Rydberg blockade on a 12-site patch of the square lattice, at detuning Δ = 2

12 atoms sit on a square grid of spacing 1 (dots are empty):
  .  .  1  2
  3  4  5  6
  7  8  9  .
 10 11 12  .
A radius of 1.2 blockades 16 pairs: 1–2, 1–5, 2–6, 3–4, 3–7, 4–5, 4–8, 5–6, 5–9, 7–8, 7–10, 8–9, 8–11, 9–12, 10–11, 11–12. No such pair may be doubly excited. In units of half the Rabi frequency, H = −Σ σˣᵢ − Δk on the allowed configurations, where k counts excited atoms and Δ = 2. Bound the lowest energy E₀.

Bounds, including those on Hψ/ψ, ⟨k⟩ and the cliques' levels, are rounded outwards (lower ones down, upper ones up). Widths come from the printed bounds.

Keeping the blockade only inside the cliques {1,2}, {3,4}, {5,6}, {7,10}, {8,11}, {9,12} enlarges the space, which can only lower the energy. Each clique is then a superatom whose drive grows as √size, with lowest level −(2 + √(4 + 4×2))/2 > −2.733, so E₀ ≥ −6×2.733 = −16.398.

Off-diagonal elements are ≤ 0, so E₀ ≥ min Hψ/ψ for any ψ > 0 (Barta). The N(k) configurations with k excitations leave at most F(k) atoms free to be excited. Take ψ = 1.36ᵏ. Then Hψ/ψ (last column) is lowest for an excited set that leaves the most free:
k | N | such a set | its free atoms | F | −k/1.36 − 2k − 1.36F ≥
0 | 1 | {} | {1…12} | 12 | −16.32
1 | 12 | {1} | {3,4,6…12} | 9 | −14.98
2 | 50 | {1,6} | {3,4,7…12} | 8 | −16.36
3 | 90 | {1,3,6} | {8…12} | 5 | −15.01
4 | 72 | {3,8,10,12} | {1,2,5,6} | 4 | −16.39
5 | 24 | {1,3,6,8,10} | {12} | 1 | −15.04
6 | 3 | {1,3,6,8,10,12} | {} | 0 | −16.42
So this ψ gives E₀ ≥ −16.42. From above, ψ = 2.6ᵏ weights the rows by N×6.76ᵏ ≈ 1, 81.1, 2285, 27,802, 150,355, 338,801, 286,287. The unrounded weights give ⟨k⟩ ≥ 5.090, so E₀ ≤ −(2 + 2/2.6)⟨k⟩ ≤ −14.09.

Now let ψ be any function of k. Barta gives E₀ ≥ −15.68 if every ratio r(k) = ψ(k+1)/ψ(k) has F(k)r(k) ≤ 15.68 − 2k − k/r(k−1). Rounding each down:
  r(0) = 15.68/12 → 1.306
  r(1) = (15.68 − 2 − 1/1.306)/9 → 1.434
  r(2) = (15.68 − 4 − 2/1.434)/8 → 1.285
  r(3) = (15.68 − 6 − 3/1.285)/5 → 1.469
  r(4) = (15.68 − 8 − 4/1.469)/4 → 1.239
  r(5) = (15.68 − 10 − 5/1.239)/1 → 1.644
and finally 15.68 − 12 − 6/1.644 ≈ 0.030 ≥ 0. This is a tridiagonal eigenproblem with squared off-diagonals (k+1)F(k) = 12, 18, 24, 20, 20, 6. Rayleigh's upper bound replaces F(k) by its mean (k+1)N(k+1)/N(k), giving 12, 2²×50/12 ≈ 16.7, 3²×90/50 ≈ 16.2, 4²×72/90 ≈ 12.8, 5²×24/72 ≈ 8.33, 6²×3/24 ≈ 4.50.

Barta's and Rayleigh's bounds, each optimized separately, with parameters counted after symmetry and widths relative to the 2.6091 that driving provably gains below −12:
  ψ(k), from the two tridiagonal eigenvalues (6 parameters): [−15.6742, −14.1385], 59%
  a factor per excited atom (8 parameters): [−16.3924, −14.5650], 70%
  × a function of k (13 parameters): [−15.5863, −14.5691], 39%
  × a factor per free atom (21 parameters, 0.1 s): [−14.7420, −14.6076], 5.2%
  × pair factors at distance 2 in the blockade graph (29 parameters, 0.1 s): [−14.6903, −14.6077], 3.2%
  eigenvector (all 252 configurations): [−14.6092, −14.6091]

Eigenvectors also give E₀ ≥ −13.3815 at Δ = 1.75 and −15.8792 at 2.25. By concavity in Δ, the ground state's ⟨k⟩ lies between 4(14.6091 − 13.3815) = 4.9104 and 4(15.8792 − 14.6091) = 5.0804.